Cutting a C₁₂H₁₂ hydrocarbon with one pentagon into fragments: lower bounds in the Hubbard model

The molecule is C₁₂H₁₂, with the SMILES C=CC(C=C)=CC=C1C=CC=C1. Its 12 carbons, numbered in that order, have one π orbital each, and the 12 bonds are 1–2–3–4–5, 6–7–…–12, 3–6 and 8–12. The Hamiltonian is H = −t Σ hᵢⱼ + U Σ nᵢ↑nᵢ↓, where hᵢⱼ = Σσ (c†ᵢσ cⱼσ + h.c.) hops along a bond. Here t = 1 and U = 2, so energies are in units of t.

We bound E₀, the lowest energy of this finite lattice model with 12 π electrons, using interacting pieces of at most five atoms.

Bounds are rounded outwards (lower ones down, upper ones up), unless marked “about”. Gaps and percentages come from the printed numbers.

From above, the best determinant found, which breaks spin symmetry with |n↑ − n↓| up to 0.36, gives −9.049 and a Lanczos vector of spin 0 over 853,776 determinants gives E₀ ≤ −9.953, with a hopping energy of −14.1. For a lower bound, put xᵢ = nᵢ − 1 and qᵢ = xᵢ²/2. Since Σxᵢ = 0, the on-site terms equal 2Σqᵢ, and any multiple μΣxᵢ can be subtracted. If H is cut into pieces, E₀ is at least the sum of their lowest eigenvalues, each taken over all electron numbers N and spins S (Anderson's bound).

Start with the connected triples. Each term is shared equally among those of the 14 pieces that contain it. Here μ = 0. Like pieces share a row.

piece | how many | N, S | energy ≥
−h₁₂ − (1/3)h₂₃ + 2q₁ + (2/3)q₂ + (1/3)q₃ | 2 | 3, 1/2 | −1.53651
−(1/3)(h₂₃ + h₃₄) + (2/3)(q₂ + q₄) + (1/3)q₃ | 1 | 3, 1/2 | −0.66667
−(1/3)(h₂₃ + h₃₆) + (2/3)q₂ + (1/3)q₃ + (1/2)q₆ | 2 | 3, 1/2 | −0.68783
−(1/3)h₃₆ − (1/2)h₆₇ + (1/3)q₃ + (1/2)(q₆ + q₇) | 2 | 3, 1/2 | −0.94892
−(1/3)(h₇₈ + h₈₉) + (1/2)(q₇ + q₉) + (1/3)q₈ | 3 | 3, 1/2 | −0.70837
−(1/3)h₈₉ − (1/2)h₉,₁₀ + (1/3)q₈ + (1/2)q₉ + (2/3)q₁₀ | 2 | 3, 1/2 | −0.92041
−(1/2)(h₉,₁₀ + h₁₀,₁₁) + (1/2)q₉ + (2/3)(q₁₀ + q₁₁) | 2 | 3, 1/2 | −1.07430

So E₀ ≥ −2×1.53651 − 0.66667 − 2×0.68783 − 2×0.94892 − 3×0.70837 − 2×0.92041 − 2×1.07430 = −13.12772. The pieces' ground states disagree: ⟨h₂₃⟩ is 0.59 in {1, 2, 3} but 1.33 in {2, 3, 4} (the symmetry-averaged trial state has 0.84), and ⟨q₃⟩ is 0.037 in {1, 2, 3} but 0.197 in {3, 4, 6} (the trial state has 0.192). Moving a little of a term to the piece where it contributes the higher energy raises the sum.

The next table tunes the shares, then adds a free-electron piece that spans the whole graph (its minimum is −Σ|one-electron levels|), and then lets overlapping pieces trade terms Sᵢ·Sⱼ, xᵢxⱼ and longer hops that cancel in the sum. Each entry has its own tuned μ. A piece that lies inside a larger one is dropped. A linking piece is a bond that those rings miss, with its neighbours if that makes at most six.

pieces | how many | atoms in each | equal | tuned | free piece | trades | gap/hopping energy | seconds
bonds | 12 | 2 | −18.776 | −18.739 | −13.056 | −13.056 | 22% | 1.3
stars (an atom and its neighbours) | 10 | 3–4 | −12.247 | −11.367 | −11.209 | −11.147 | 8.5% | 2.0
connected triples | 14 | 3 | −13.128 | −12.118 | −11.499 | −11.397 | 10% | 3.0
pentagons with linking pieces | 6 | 4–5 | −11.689 | −10.585 | −10.569 | −10.305 | 2.5% | 4.5
connected sets of four | 18 | 4 | −13.166 | −11.268 | −11.104 | −10.583 | 4.5% | 5.4
bonds with all their neighbours | 10 | 4–5 | −12.502 | −11.196 | −11.018 | −10.352 | 2.8% | 4.7

For the pentagons with linking pieces, the three steps remove 64%, 1% and 15% of the equal shares' gap. Without the free piece, the tuned bonds do worse than simply dropping U, which gives about −15.10.

Here is a whole certificate on the pentagons with linking pieces, with the shares from the column “tuned” rounded. Here μ = −0.35. One piece is left with no terms. Copies are images under the symmetries of H. A piece's slack is its mean in the symmetry-averaged trial state less its bound.

piece | copies | N, S | energy ≥ | slack
−h₁₂ − 0.8h₂₃ − 0.2h₃₄ − 0.3h₃₆ + 2(q₁ + q₂) + 0.95q₃ + 0.15q₆ + 0.35(x₁ + x₂) + 0.1x₃ + 0.05x₆ | 2 | 4, 0 | −2.133 | 0.108
−0.4h₃₆ − 0.8h₆₇ − 0.45h₇₈ + 0.1q₃ + 1.55q₆ + 1.3q₇ + 0.3q₈ + 0.15(x₃ + x₈) + 0.25x₆ + 0.3x₇ | 1 | 4, 0 | −1.635 | 0.226
−0.2h₆₇ − 0.55h₇₈ − 0.25(h₈₉ + h₈,₁₂) + 0.15q₆ + 0.7q₇ + 1.25q₈ + 0.05(q₉ + q₁₂) + 0.05x₇ − 0.05x₈ | 1 | 5, 1/2 | −1.091 | 0.152
−0.75(h₈₉ + h₈,₁₂) − (h₉,₁₀ + h₁₀,₁₁ + h₁₁,₁₂) + 0.45q₈ + 1.95(q₉ + q₁₂) + 2(q₁₀ + q₁₁) + 0.25x₈ + 0.35(x₉ + x₁₀ + x₁₁ + x₁₂) | 1 | 5, 1/2 | −3.617 | 0.062

So E₀ ≥ −2×2.133 − 1.635 − 1.091 − 3.617 = −10.609. The slacks of all copies add up to 0.656, which is this certificate's gap, and 34% of that lies in the piece on {3, 6, 7, 8}. The best entry in the table of all the cuts gives −10.305 ≤ E₀ ≤ −9.953.